Spin-1 Ising chain, with J₁, J₂, K₁, L, W and D

An infinite chain has spins S = 0 or ±1. The energy is the sum over i of w = J₁Sᵢ₋₁Sᵢ + J₂Sᵢ₋₂Sᵢ + K₁Sᵢ₋₁²Sᵢ² + LSᵢ₋₂Sᵢ₋₁²Sᵢ + WSᵢ₋₂Sᵢ₋₁Sᵢ + DSᵢ². Bound the least energy per site, E₀, over all sequences, for (J₁, J₂, K₁, L, W, D) = (−9, 1, 8, 4, 1, −3), (2, −1, 1, 1, 1, 1) and (4, 4, 3, 2, 1, 2).

A sequence is a walk v → v′ on 9 states, the last two symbols, and w(x) is the cost of appending x. For any function u, u(v′) − u(v) telescopes, so E₀ ≥ min [w + u(v′) − u(v)] over all steps. Any cycle's mean cost is an upper bound, and the best u reaches the minimum mean cycle.

For (−9, 1, 8, 4, 1, −3), no step is cheaper than appending + to −+, so E₀ ≥ −9 − 1 + 8 − 4 − 1 − 3 = −10. Howard's policy iteration chooses one step p from each state, at first the cheapest. It keeps the best cycle, reroutes the states that miss it, and solves u(v) = w − (cycle mean) + u(v′) along p. The next round takes the steps of least w + u(v′). The table gives each round's p, after rerouting, and its u.

v | w(+) | w(0) | w(−) | p₁ | u₁
++ | 2 | 0 | 8 | 0 | 0
+0 | −2 | 0 | −4 | − | −8/3
+− | 18 | 0 | −8 | − | −16/3
0+ | −4 | 0 | 14 | + | −4/3
00 | −3 | 0 | −3 | + | −5/3
0− | 14 | 0 | −4 | − | −4/3
−+ | −10 | 0 | 20 | + | −22/3
−0 | −4 | 0 | −2 | + | −8/3
−− | 10 | 0 | 0 | 0 | 0

Round 1: repeating (0−−0++) gives E₀ ≤ −8/3. Take u = u₁. Then no excess Δ = w + u(v′) − u(v) + 8/3 is negative:

v | u | Δ(+) | Δ(0) | Δ(−)
++ | 0 | 14/3 | 0 | 16/3
+0 | −8/3 | 2 | 11/3 | 0
+− | −16/3 | 56/3 | 16/3 | 0
0+ | −4/3 | 0 | 4/3 | 38/3
00 | −5/3 | 0 | 8/3 | 0
0− | −4/3 | 32/3 | 4/3 | 0
−+ | −22/3 | 0 | 22/3 | 74/3
−0 | −8/3 | 0 | 11/3 | 2
−− | 0 | 16/3 | 0 | 8/3

Δ vanishes along −0 → 0+ → ++ → +0 → 0− → −− → −0, which repeats (++0−−0), so E₀ = (J₁ − J₂ + K₁ + 2D)/3 = −8/3. No other cycle ties. A cheapest fault, …(++0−−0) ++0−0 (++0−−0)…, pays 4/3 on 0− → −0. Now vary J₂ alone. As E₀ is concave, certificates at the crossings and limits (not shown) prove the whole table.

a ground state | E₀ | range
(−) | J₂ − 1 | J₂ ≤ −2
(++0) | (J₂ − 7)/3 | −2 ≤ J₂ ≤ 0
(++0−−0) | (−7 − J₂)/3 | 0 ≤ J₂ ≤ 5
(++−−) | 1 − J₂ | J₂ ≥ 5

For (2, −1, 1, 1, 1, 1), no step is cheaper than appending − to ++, so E₀ ≥ −2 + 1 + 1 − 1 − 1 + 1 = −1.

v | w(+) | w(0) | w(−) | p₁ | u₁ | p₂ | u₂
++ | 5 | 0 | −1 | − | −2 | − | −5/4
+0 | 0 | 0 | 2 | + | 0 | + | 0
+− | −1 | 0 | 5 | + | −1 | + | −1/2
0+ | 4 | 0 | 0 | 0 | 0 | − | −1/4
00 | 1 | 0 | 1 | + | 1 | + | 1
0− | 0 | 0 | 4 | + | 0 | + | 1/2
−+ | 3 | 0 | 1 | 0 | 0 | 0 | 1/4
−0 | 2 | 0 | 0 | − | 0 | − | 3/4
−− | 1 | 0 | 3 | 0 | 0 | 0 | 1

Gaps are relative to the full range of the energy per site, from the minimum to the maximum mean cycle, 21/4.
Round 1: repeating (+0) gives E₀ ≤ 0. The worst step, 0+ → +−, gives E₀ ≥ −1, a gap of 19%.
Round 2: repeating (+−+0) gives E₀ ≤ −1/4. Take u = u₂. Then no excess Δ = w + u(v′) − u(v) + 1/4 is negative:

v | u | Δ(+) | Δ(0) | Δ(−)
++ | −5/4 | 21/4 | 3/2 | 0
+0 | 0 | 0 | 5/4 | 11/4
+− | −1/2 | 0 | 3/2 | 27/4
0+ | −1/4 | 13/4 | 1/2 | 0
00 | 1 | 0 | 1/4 | 3/4
0− | 1/2 | 0 | 1/2 | 19/4
−+ | 1/4 | 7/4 | 0 | 1/2
−0 | 3/4 | 5/4 | 1/2 | 0
−− | 1 | 1/2 | 0 | 13/4

Δ vanishes along +− → −+ → +0 → 0+ → +−, which repeats (+0+−), so E₀ = (2J₂ + 2K₁ + L + 3D − 2J₁ − W)/4 = −1/4. No other cycle ties. A cheapest fault, …(+0+−) +− (+0+−)…, pays 1/2 on −+ → +−. Now vary J₂ alone.

a ground state | E₀ | range
(+−) | 1 + J₂ | J₂ ≤ −3/2
(+0+−) | (1 + 2J₂)/4 | −3/2 ≤ J₂ ≤ −1/2
(0) | 0 | −1/2 ≤ J₂ ≤ 0
(++−) | −J₂/3 | 0 ≤ J₂ ≤ 6/5
(++−0+0−) | (2 − 4J₂)/7 | 6/5 ≤ J₂ ≤ 5/3
(++−−) | 1 − J₂ | J₂ ≥ 5/3

For (4, 4, 3, 2, 1, 2), no step is cheaper than appending − to ++, so E₀ ≥ −4 − 4 + 3 − 2 − 1 + 2 = −6.

v | w(+) | w(0) | w(−) | p₁ | u₁ | p₂ | u₂
++ | 16 | 0 | −6 | − | −4 | − | −4
+0 | 6 | 0 | −2 | − | 0 | − | 0
+− | 6 | 0 | 4 | 0 | 1 | 0 | 1
0+ | 9 | 0 | 1 | 0 | 1 | 0 | 1
00 | 2 | 0 | 2 | + | 4 | + | 4
0− | 1 | 0 | 9 | 0 | 1 | 0 | 1
−+ | 2 | 0 | 8 | 0 | 1 | + | −1
−0 | −2 | 0 | 6 | + | 0 | + | 0
−− | −4 | 0 | 14 | + | −2 | + | −4

Gaps are relative to the full range, 17.
Round 1: repeating (−0+0) gives E₀ ≤ −1. The worst step, −+ → ++, gives E₀ ≥ 2 − 4 − 1 = −3, a gap of 12%.
Round 2: repeating (−0+0) gives E₀ ≤ −1. Take u = u₂. Then no excess Δ = w + u(v′) − u(v) + 1 is negative:

v | u | Δ(+) | Δ(0) | Δ(−)
++ | −4 | 17 | 5 | 0
+0 | 0 | 8 | 5 | 0
+− | 1 | 5 | 0 | 0
0+ | 1 | 5 | 0 | 2
00 | 4 | 0 | 1 | 0
0− | 1 | 0 | 0 | 5
−+ | −1 | 0 | 2 | 11
−0 | 0 | 0 | 5 | 8
−− | −4 | 0 | 5 | 15

Δ vanishes along −− → −+ → ++ → +− → −−, which repeats (++−−), so E₀ = K₁ + D − J₂ − L = −1. Other cycles, such as (+0−0) and (++−0+0−), have no excess either. In all, 10 steps on 8 states lie on such cycles. The largest eigenvalue of their adjacency matrix is the root 1.2034 of x⁸ − 2x⁴ − x + 1, whose logarithm, 0.185, is the residual entropy per site. Now vary J₂ alone.

a ground state | E₀ | range
(+−) | 3 + J₂ | J₂ ≤ −4
(+0) | (2 + J₂)/2 | −4 ≤ J₂ ≤ −2
(0) | 0 | −2 ≤ J₂ ≤ 2
(+0−0) | (2 − J₂)/2 | 2 ≤ J₂ ≤ 4
(++−−) | 3 − J₂ | J₂ ≥ 4